Bound states of a waveguide link with two leads

· · · · · ↑
· ← A · B C
· · D E F ·
G H I · J ·
K · L · · ·

The lettered columns are 2, 1, 2, 2, 2 and 1 wide, and the rows, from the top, 2, 2, 1 and 2 high. Each arrow continues its row or column to infinity. With hard walls, bound the eigenvalues λₙ of −∇² below the continuum.

Bounds are rounded outwards (lower ones down, upper ones up). Gaps and binding energies come from the printed numbers.

The leads are 1 and 2 wide, so the continuum's edge is π²/4 = 2.467401. Hersch's method gives each shared border its own number p, and adds p∫ψ² over that border to the energy on one side and −p∫ψ² on the other, which changes nothing in total. Each piece then separates into intervals with these Robin coefficients at their ends (∞ at walls), and λ₁ is at least the lowest piece's level. The table gives each interval's two coefficients and its ground state, with rounded constants and coordinates measured within the piece, and adds up the exact levels, each rounded down.

piece | x ends: ground state | y ends: ground state | level ≥
A | (0.94, ∞): sin(1.13(2−x)) | (−0.3, ∞): sin(0.526(2−y)) | 1.281 + 0.277 = 1.558
B | (∞, 1): sin(1.14x) | (−0.3, ∞): sin(0.526(2−y)) | 1.309 + 0.277 = 1.586
C | (−1, ∞): (1−x) | (∞, 2.88): sin(1.35y) | 1.826
D | (∞, 0.8): sin(1.10x) | (0.6, 0.3): cos(0.614y − 0.77) | 1.209 + 0.377 = 1.586
E | (−0.8, −0.6): cosh(0.962(2−x) − 0.73) | (∞, ∞): sin(πy/2) | −0.926 + 2.467 = 1.541
F | (0.6, ∞): sin(1.05(2−x)) | (1.2, 0.3): sin(0.715y + 0.54) | 1.093 + 0.511 = 1.604
G | (∞, −1.6): sinh(1.59x) | (1, ∞): sin(2.03(1−y)) | −2.543 + 4.115 = 1.572
H | (1.6, −2.8): cosh(2.81x + 0.65) | (∞, ∞): sin(πy) | −7.872 + 9.869 = 1.997
I | (2.8, ∞): sin(1.35(2−x)) | (1, −0.6): sinh(0.420y + 0.45) | 1.813 − 0.177 = 1.636
J | (∞, ∞): sin(πx/2) | (∞, −1.2): sinh(0.790y) | 2.467 − 0.625 = 1.842
K | (∞, ∞): sin(πx/2) | (∞, −1): sinh(0.958y) | 2.467 − 0.917 = 1.550
L | (∞, ∞): sin(πx/2) | (∞, −1): sinh(0.958y) | 2.467 − 0.917 = 1.550

The lead at A, with p = −0.94, has π²/4 − 0.94² ≥ 1.583 and the lead at C, with p = −2.88, has π² − 2.88² ≥ 1.575. So λ₁ ≥ 1.541.

Cutting off a lead 1.5 widths down with a Robin wall of coefficient κ leaves a tail that costs at least its threshold minus κ². So λₙ is at least the smaller of that and the cut region's n-th level, which finite elements bound by Lehmann–Goerisch. The same functions, with tails that decay at the rate κ, give upper bounds. Binding is the edge minus the upper bound.

n | widest lead's κ | lower | upper | binding/edge | gap/binding
1 | 0.7825 | 1.85471 | 1.85491 | 24.8% | 0.033%
2 | 0.659 | 2.03285 | 2.03291 | 17.6% | 0.014%

Neumann cuts at the arrows' tails (Robin ones in narrower leads) leave level 3 at or above 2.478, so exactly two levels lie below the edge. The maps give the trial probabilities in percent (uncertified), with the sign of ψ, or ± where both signs matter.

n = 1, with 2% in the leads:
 ·  · 13  ·  4 <1
 ·  · 42 17 14  ·
<1 <1  6  ·  1  ·
<1  ·  1  ·  ·  ·

n = 2, with 2% in the leads:
  ·   ·  −7   · +19  +1
  ·   · −14  ±7 +45   ·
 <1  <1  −2   ·  +2   ·
 <1   ·  −1   ·   ·   ·